A stack of three layers of electrons

Fermions with the Coulomb interaction fill parallel planes, each with density 1/(πr_s²) and a neutralizing background in that plane, with no tunnelling. In Hartree units, we bound the ground-state energy per particle, ε, for d = 3, 8 and 20.

Layer | Height z | Charge | r_s | Flavours | Principal masses
1 | 0 | −1 | 15 | 4 | 1
2 | d | −1 | 10 | 2 | 1
3 | 2d | −1 | 10 | 1 | 1, 4

Bounds on ε are rounded outwards (lower ones down, upper ones up). Gaps and the trial's gain come from the printed numbers.

A layer with ν flavours has kinetic energy at least t = 1/(ν m r_s²), and its Fermi sea has the exchange energy −8/(3π√ν r_s), with m the masses' geometric mean and exchange reduced by the ellipse. From above, each layer is independently a sea, a polarized sea or a crystal (a polarized determinant of Gaussians on a triangular lattice). Let x be its share of the particles.

Layer | Share x | t | Exchange | Best state | Kinetic | Potential
1 | 4/22 | 0.00111 | −0.0283 | crystal | 0.00890 | −0.06627
2 | 9/22 | 0.00500 | −0.0600 | crystal | 0.01731 | −0.09742
3 | 9/22 | 0.00500 | −0.0824 | crystal | 0.01252 | −0.09940
So Σxt = 0.00429 and ε ≤ −0.0787.

From below (Onsager, Lieb–Narnhofer), smear each charge of layer i, and its background, over a ball of radius Rᵢ, and let zᵢⱼ be the layers' distances. By Newton's theorem that can only lower repulsion. The smeared energy is positive, once the self-energies 3x/(5R) are added. A sheet's potential is −2πn|z|, so unsmearing the backgrounds costs xᵢ⟨|zᵢⱼ + h − h′| − zᵢⱼ⟩/r_s,j² for each ordered pair of layers, h and h′ being heights in their balls. Within a layer that's 18xR/(35r_s²). For hollow shells 3/5 and 18/35 become 1/2 and 2/3.

d = 3 | 1 | 2 | 3
R | 8 | 7.3 | 7.5
R/r_s | 0.53 | 0.73 | 0.75
self-energy | 0.01364 | 0.03362 | 0.03273
own background | 0.00332 | 0.01536 | 0.01578
The overlap 2–3 (7.3 + 7.5 > 3) costs 0.01239, 1–2 (8 + 7.3 > 3) costs 0.00591 and 1–3 (8 + 7.5 > 6) costs 0.00184. So ε ≥ 0.00429 − 0.07999 − 0.03446 − 0.02014, which certifies −0.1303.

d = 8 | 1 | 2 | 3
R | 11.1 | 8.7 | 9.2
R/r_s | 0.74 | 0.87 | 0.92
self-energy | 0.00983 | 0.02821 | 0.02668
own background | 0.00461 | 0.01830 | 0.01936
The overlap 2–3 (8.7 + 9.2 > 8) costs 0.00301, 1–2 (11.1 + 8.7 > 8) costs 0.00211 and 1–3 (11.1 + 9.2 > 16) costs 0.00002. So ε ≥ 0.00429 − 0.06472 − 0.04227 − 0.00514, which certifies −0.1079.

d = 20 | 1 | 2 | 3
R | 15.7 | 10.7 | 10.8
R/r_s | 1.0 | 1.1 | 1.1
self-energy | 0.00695 | 0.02294 | 0.02273
own background | 0.00652 | 0.02251 | 0.02272
The overlap 1–2 (15.7 + 10.7 > 20) costs 0.00004. The remaining overlap 2–3 costs less than 0.00001. So ε ≥ 0.00429 − 0.05262 − 0.05175 − 0.00005, which certifies −0.1002.

ε ≥ | d = 3 | d = 8 | d = 20
equal shells | −0.1368 (R = 6) | −0.1133 (R = 7.3) | −0.1052 (R = 9.1)
unequal shells | −0.1367 | −0.1127 | −0.1042
unequal balls | −0.1303 | −0.1079 | −0.1002
best gap/0.0830, the trial's gain over Σxt | 62% | 35% | 26%